First hole band in a continuum model of alternately twisted trilayer WS₂ at 2.5°

Take a moiré period of 7.3 nm and a mass of 0.4 mₑ, rounded so that a wave p = (h, j), in reciprocal vectors 60° apart, costs 94|p|² = 94(h² + hj + j²) meV. Summing over g = (1, 0), (−1, 1), (0, −1), and with illustrative couplings, one valley's holes see −42 Σ cos(g·r + 108°) in layer 1, −84 Σ cos(g·r − 108°) in layer 2 and −42 Σ cos(g·r + 108°) in layer 3. Tunnelling out of layer 2 multiplies by −24 Σ exp(iq·r), over q = (−1/3, −1/3), (2/3, −1/3), (−1/3, 2/3). Bloch vector k has p = k + G + K in layers 1 and 3 and k + G − K in layer 2, with K = (1/3, 1/3). G is any reciprocal vector. With bands E₁(k) ≤ E₂(k) ≤ …, bound the first one's width W and the gap Δ = min E₂ − max E₁, and test whether the band is topological.

Bounds not marked as approximate are rounded outwards (lower ones down, upper ones up), scaled squared distances up and margins down. Percentages and bounds on W and Δ come from the printed numbers.

The potential is at least −246.5 and the tunnelling at most 101.9 in norm, so H ≥ 94|p|² − 348.4. Using that on the waves beyond a cutoff, in the Schur complement, gives a lower matrix to set against Ritz's. At Γ and ±K, combine each wave with its turns by 120°, which takes (1, 0) to (−1, 1), and by 240°, weighted by 1, ωᵐ and ω²ᵐ, with ω = exp(2πi/3). H conserves this rotation index m, and the waves with |p|² ≤ 1/3 give these small matrices:

k | m | layer: diagonal entry | size of coupling | lowest level ≤ | with more waves
Γ | 0 | 1: 94/3 − 42 cos 108° ≈ 44.31; 2: 94/3 − 84 cos 108° ≈ 57.29; 3: 94/3 − 42 cos 108° ≈ 44.31 | 48, 48 | −17.39 | [−28.47, −28.46]
Γ | 1 | 1: 94/3 − 42 cos 228° ≈ 59.44; 2: 94/3 − 84 cos 228° ≈ 87.54; 3: 94/3 − 42 cos 228° ≈ 59.44 | 24, 24 | 36.76 | [−18.28, −18.27]
Γ | 2 | 1: 94/3 − 42 cos 348° ≈ −9.75; 2: 94/3 − 84 cos 348° ≈ −50.83; 3: 94/3 − 42 cos 348° ≈ −9.75 | 24, 24 | −69.96 | [−111.56, −111.55]
K | 0 | 1: 94/3 − 42 cos 108° ≈ 44.31; 2: 0; 3: 94/3 − 42 cos 108° ≈ 44.31 | 24√3, 24√3 | −40.66 | [−113.05, −113.04]
K | 1 | 1: 94/3 − 42 cos 348° ≈ −9.749; 3: 94/3 − 42 cos 348° ≈ −9.749 | 0 | −9.74 | [−36.08, −36.07]
K | 2 | 1: 94/3 − 42 cos 228° ≈ 59.44; 3: 94/3 − 42 cos 228° ≈ 59.44 | 0 | 59.44 | [−10.25, −10.24]
−K | 0 | 1: 0; 2: 94/3 − 84 cos 108° ≈ 57.29; 3: 0 | 24√3, 24√3 | −36.75 | [−54.58, −54.57]
−K | 1 | 2: 94/3 − 84 cos 348° ≈ −50.83 | – | −50.83 | [−111.17, −111.16]
−K | 2 | 2: 94/3 − 84 cos 228° ≈ 87.5403 | – | 87.55 | [−6.09, −6.08]

In the whole zone |k| ≤ 1/√3, and one lower matrix serves for all levels below −32 if the omitted waves lie higher:

waves | omitted waves at least | upper − lower for E₁ and E₂ at the corners
36 | 94(√(13/3) − 1/√3)² − 348.4 ≈ −136 | no bound
63 | 94(√(19/3) − 1/√3)² − 348.4 ≈ 5 | up to about 48
108 | 94(√(31/3) − 1/√3)² − 348.4 ≈ 305 | up to about 0.11
162 | 94(√(49/3) − 1/√3)² − 348.4 ≈ 780 | up to about 0.00083

The rotations and a mirror with complex conjugation leave 1/6 of the zone, a triangle with corners Γ = (0, 0), K′ = (2/3, −1/3) and K = (1/3, 1/3) (K′ is equivalent to −K). Cut it into cells, and let μ ≤ E₁ be the lower matrix's least eigenvalue. For any point c, μ − 94|k − c|² is concave in k, so its least value at the corners bounds the whole cell. With rounded entries, four triangles give E₁ ≥ −118.25:

corners | μ there | c | 94 × squared distance to c | least difference
Γ, (1/3, −1/6), (1/6, 1/6) | −111.56, −111.56, −112.20 | (0.17, 0.01) | 2.89, 2.73, 2.26 | −114.46
(1/6, 1/6), (1/3, −1/6), K | −112.20, −111.56, −113.05 | (0.33, 0.1) | 1.91, 6.61, 5.20 | −118.25
(1/3, −1/6), (1/2, 0), K | −111.56, −112.08, −113.05 | (0.33, 0.1) | 6.61, 2.06, 5.20 | −118.25
(1/3, −1/6), K′, (1/2, 0) | −111.56, −111.17, −112.08 | (0.49, −0.15) | 2.58, 3.05, 2.27 | −114.35

From above, freeze each cell's lowest state at its centre. Its energy is convex in k, so the corners prove E₁ ≤ −105.06:

corners | frozen state's energy there
Γ, (1/3, −1/6), (1/6, 1/6) | −108.83, −108.99, −109.38
(1/6, 1/6), (1/3, −1/6), K | −111.40, −105.14, −107.36
(1/3, −1/6), (1/2, 0), K | −105.06, −111.27, −107.44
(1/3, −1/6), K′, (1/2, 0) | −108.89, −108.33, −109.22

E₂ is bounded from below like E₁, after adding to the lower matrix a large multiple of the projector on the centre's lowest state, which has rank one. Conversely, E₁ ≤ −113.0447 at K, E₁ ≥ −111.1611 at −K and E₂ ≤ −54.5720 at −K, so Δ ≤ 56.5891 and W ≥ 1.8836. The slack is the distance to that, as a share of it. Now bisect the worst cell repeatedly, each half keeping its parent's bound if that is better. Here the corner values and distances aren't rounded.

triangles, at most | min E₁ ≥ | max E₁ ≤ | min E₂ ≥ | W ≤ | slack | time
4 | −118.21 | −105.06 | −54.92 | 13.15 | 598% | 0.7 s
16 | −113.79 | −109.83 | −54.58 | 3.96 | 110% | 2.5 s
64 | −113.046 | −111.120 | −54.573 | 1.926 | 2.3% | 6.6 s
256 | −113.0451 | −111.1605 | −54.5722 | 1.8846 | 0.053% | 11 s

So 1.8836 ≤ W ≤ 1.8846 and 56.5883 ≤ Δ ≤ 56.5891 meV. The band is isolated, with Δ/W ≥ 30, and has m = 2, 0 and 1 at Γ, K and −K. Up to sign, their sum is the Chern number modulo 3, so that is a multiple of 3, perhaps zero.

As the bias (half of which is added to layer 1, and half taken from the last layer) varies from its 0 meV, these are the lowest state's m and the least margin by which it lies below the next:

bias | Γ | K | −K
0 | 2, by 77 | 0, by 76 | 1, by 56
5 | 2, by 76 | 0, by 76 | 1, by 56
15 | 2, by 72 | 0, by 72 | 1, by 54
40 | 2, by 61 | 0, by 61 | 1, by 47
80 | 2, by 42 | 0, by 42 | 1, by 30